Counting the bound states of the Gaussian-screened Coulomb potential

In the continuum in three dimensions, H = −∇² + V(r) (ħ = 1, mass ½), with V(r) = −250e^(−r²)/r. For E = 0, −200 and −500, limit the number N(ℓ) of levels below E with angular momentum ℓ, and the total Σ(2ℓ + 1)N(ℓ).

Limits and their constants are rounded outwards to the digits shown (lower ones down, upper ones up), before being turned into whole counts. The tables' limits and the percentages come from the printed numbers.

In t = ln r, N(ℓ) counts the levels of −d²/dt² − q below −λ², where λ = ℓ + ½ and q = r²(E − V). At E = 0, q = 250r e^(−r²), which peaks at r ≈ 0.71. As q ≤ 107.23 ≤ 10.5², only ℓ ≤ 9 can count (Hardy). Each nodal interval needs its own share of ∫q₊^p dt, where q₊ = max(q, 0) (Bargmann for p = 1, otherwise Glaser–Martin–Grosse–Thirring):
∫q₊ dt = 125√π ≈ 221.56, times 1/2, gives N ≤ 110.8/λ
∫q₊² dt = 15625, times 3/16, gives N ≤ 2930/λ³
∫q₊⁴ dt = 244140625/2 ≈ 1.2207×10⁸, times 945/8192, gives N ≤ 14090000/λ⁷
∫√q₊ dt ≈ 34.086, times 2/π, gives N ≤ 21.70, as V is monotonic (Calogero–Cohn)
Solvable wells in t, with y ∝ r^b, give both limits. Morse's c + A(2y − y²) has ⌈(√A − √(λ² − c))/|b| − ½⌉ levels. Pöschl and Teller's c + Ay/(1 + y)² has ⌈(√(A + b²/4) − 2√(λ² − c))/b − ½⌉ levels. A negative count means none. Interval arithmetic proves:
(a) Aimed at ℓ = 6, y = (r/0.71)^(2/3) allows q ≥ −69.1 + 170(2y − y²), so N ≥ ⌈19.057 − 3√(λ² + 69.1)/2⌉.
(b) Aimed at ℓ = 0, y = r/0.77 allows q ≥ −0.08 + 99(2y − y²), so N ≥ ⌈9.449 − √(λ² + 0.08)⌉.
(c) Aimed at ℓ = 6, y = (r/0.62)^(5/2) allows q ≤ 30.07 + 348y/(1 + y)², so N ≤ ⌈6.979 − 4√(λ² − 30.07)/5⌉ for λ² > 30.07.
(d) Aimed at ℓ = 0, y = (r/0.58)^(5/4) allows q ≤ 0.15 + 440y/(1 + y)², so N ≤ ⌈16.289 − 8√(λ² − 0.15)/5⌉.
The table has the three integral limits that depend on λ, which are to be rounded down, and the lettered ones, which are to be rounded up. Then come the range that all the limits prove, Calogero and Cohn's included, and the true N from a validated node count.
ℓ | p=1 | p=2 | p=4 | (a) | (b) | (c) | (d) | proved | N
0 | 221.6 | 23500 | 1810000000 | 6.56 | 8.87 | none | 15.79 | 9–16 | 10
1 | 73.9 | 869 | 825000 | 6.38 | 7.92 | none | 13.98 | 8–14 | 9
2 | 44.4 | 188 | 23100 | 6.03 | 6.93 | none | 12.34 | 7–13 | 8
3 | 31.7 | 68.4 | 2190 | 5.52 | 5.93 | none | 10.73 | 6–11 | 7
4 | 24.7 | 32.2 | 378 | 4.87 | 4.94 | none | 9.12 | 5–10 | 6
5 | 20.2 | 17.7 | 92.6 | 4.10 | 3.94 | 6.64 | 7.52 | 5–7 | 5
6 | 17.1 | 10.7 | 28.8 | 3.22 | 2.94 | 4.19 | 5.91 | 4–5 | 4
7 | 14.8 | 6.95 | 10.6 | 2.26 | 1.94 | 2.89 | 4.31 | 3 | 3
8 | 13.1 | 4.78 | 4.40 | 1.22 | 0.94 | 1.79 | 2.71 | 2 | 2
9 | 11.7 | 3.42 | 2.02 | 0.12 | −0.06 | 0.78 | 1.11 | 1 | 1
The total, 385, is bracketed by 9 + 24 + 35 + 42 + 45 + 55 + 52 + 45 + 34 + 19 = 360 and 16 + 42 + 65 + 77 + 90 + 77 + 65 + 45 + 34 + 19 = 530. For ℓ ≤ 9, Bargmann alone allows 2174, and all the integrals 1038. Numerically, as λ rises from ½, N drops at λ ≈ 1.303, 2.215, 3.136, 4.066, 5.007, 5.958, 6.920, 7.892, 8.873 and 9.864. These have Σλ ≈ 55.234 and Σλ³ ≈ 2929.4, which are 50% and 99.98% of their Lieb–Thirring limits, 110.8 and 2930.

At E = −200, q = 50r(5e^(−r²) − 4r), which peaks at r ≈ 0.38 and vanishes at 0.732. As q ≤ 53.35 ≤ 7.5², only ℓ ≤ 6 can count. The integrals are about 101.3803, 3570.7, 6925490 and 22.079, so N ≤ 50.70/λ, 669.6/λ³, 798900/λ⁷ and 14.06.
(a) Aimed at ℓ = 4, y = r/0.38 allows q ≥ −9.71 + 63(2y − y²), so N ≥ ⌈7.437 − √(λ² + 9.71)⌉.
(b) Aimed at ℓ = 0, y = r/0.35 allows q ≥ −0.08 + 45(2y − y²), so N ≥ ⌈6.208 − √(λ² + 0.08)⌉.
(c) Aimed at ℓ = 4, y = (r/0.32)^(5/2) allows q ≤ 14.07 + 180y/(1 + y)², so N ≤ ⌈4.890 − 4√(λ² − 14.07)/5⌉ for λ² > 14.07.
(d) Aimed at ℓ = 0, y = r/0.67 allows q ≤ 0.05 + 83(2y − y²), so N ≤ ⌈8.611 − √(λ² − 0.05)⌉.
ℓ | p=1 | p=2 | p=4 | (a) | (b) | (c) | (d) | proved | N
0 | 101.4 | 5360 | 103000000 | 4.28 | 5.63 | none | 8.17 | 6–9 | 7
1 | 33.8 | 199 | 46800 | 3.97 | 4.68 | none | 7.13 | 5–8 | 6
2 | 20.3 | 42.9 | 1310 | 3.44 | 3.69 | none | 6.13 | 4–7 | 5
3 | 14.5 | 15.7 | 125 | 2.75 | 2.69 | none | 5.12 | 3–6 | 4
4 | 11.3 | 7.35 | 21.4 | 1.96 | 1.69 | 2.91 | 4.12 | 2–3 | 3
5 | 9.22 | 4.03 | 5.25 | 1.11 | 0.70 | 1.68 | 3.12 | 2 | 2
6 | 7.80 | 2.44 | 1.63 | 0.22 | −0.30 | 0.65 | 2.12 | 1 | 1
The total, 140, is bracketed by 6 + 15 + 20 + 21 + 18 + 22 + 13 = 115 and 9 + 24 + 35 + 42 + 27 + 22 + 13 = 172.

At E = −500, q = 250r(e^(−r²) − 2r), which peaks at r ≈ 0.22 and vanishes at 0.419. As q ≤ 28.22 ≤ 5.5², only ℓ ≤ 4 can count. The integrals are about 55.040, 1030.0, 560180 and 16.380, so N ≤ 27.52/λ, 193.2/λ³, 64630/λ⁷ and 10.43.
(a) Aimed at ℓ = 3, y = r/0.2 allows q ≥ −1.27 + 28(2y − y²), so N ≥ ⌈4.791 − √(λ² + 1.27)⌉.
(b) Aimed at ℓ = 0, y = r/0.18 allows q ≥ −0.04 + 23(2y − y²), so N ≥ ⌈4.295 − √(λ² + 0.04)⌉.
(c) Aimed at ℓ = 3, y = r/0.23 allows q ≤ 2.61 + 26(2y − y²), so N ≤ ⌈4.600 − √(λ² − 2.61)⌉ for λ² > 2.61.
(d) Aimed at ℓ = 0, y = r/0.25 allows q ≤ 0.06 + 31(2y − y²), so N ≤ ⌈5.068 − √(λ² − 0.06)⌉.
ℓ | p=1 | p=2 | p=4 | (a) | (b) | (c) | (d) | proved | N
0 | 55.1 | 1550 | 8280000 | 3.55 | 3.75 | none | 4.64 | 4–5 | 5
1 | 18.4 | 57.3 | 3790 | 2.91 | 2.78 | none | 3.59 | 3–4 | 4
2 | 11.1 | 12.4 | 106 | 2.04 | 1.78 | 2.70 | 2.59 | 3 | 3
3 | 7.87 | 4.51 | 10.1 | 1.11 | 0.78 | 1.50 | 1.58 | 2 | 2
4 | 6.12 | 2.13 | 1.73 | 0.15 | −0.21 | 0.40 | 0.58 | 1 | 1
The total, 55, is bracketed by 4 + 9 + 15 + 14 + 9 = 51 and 5 + 12 + 15 + 14 + 9 = 55.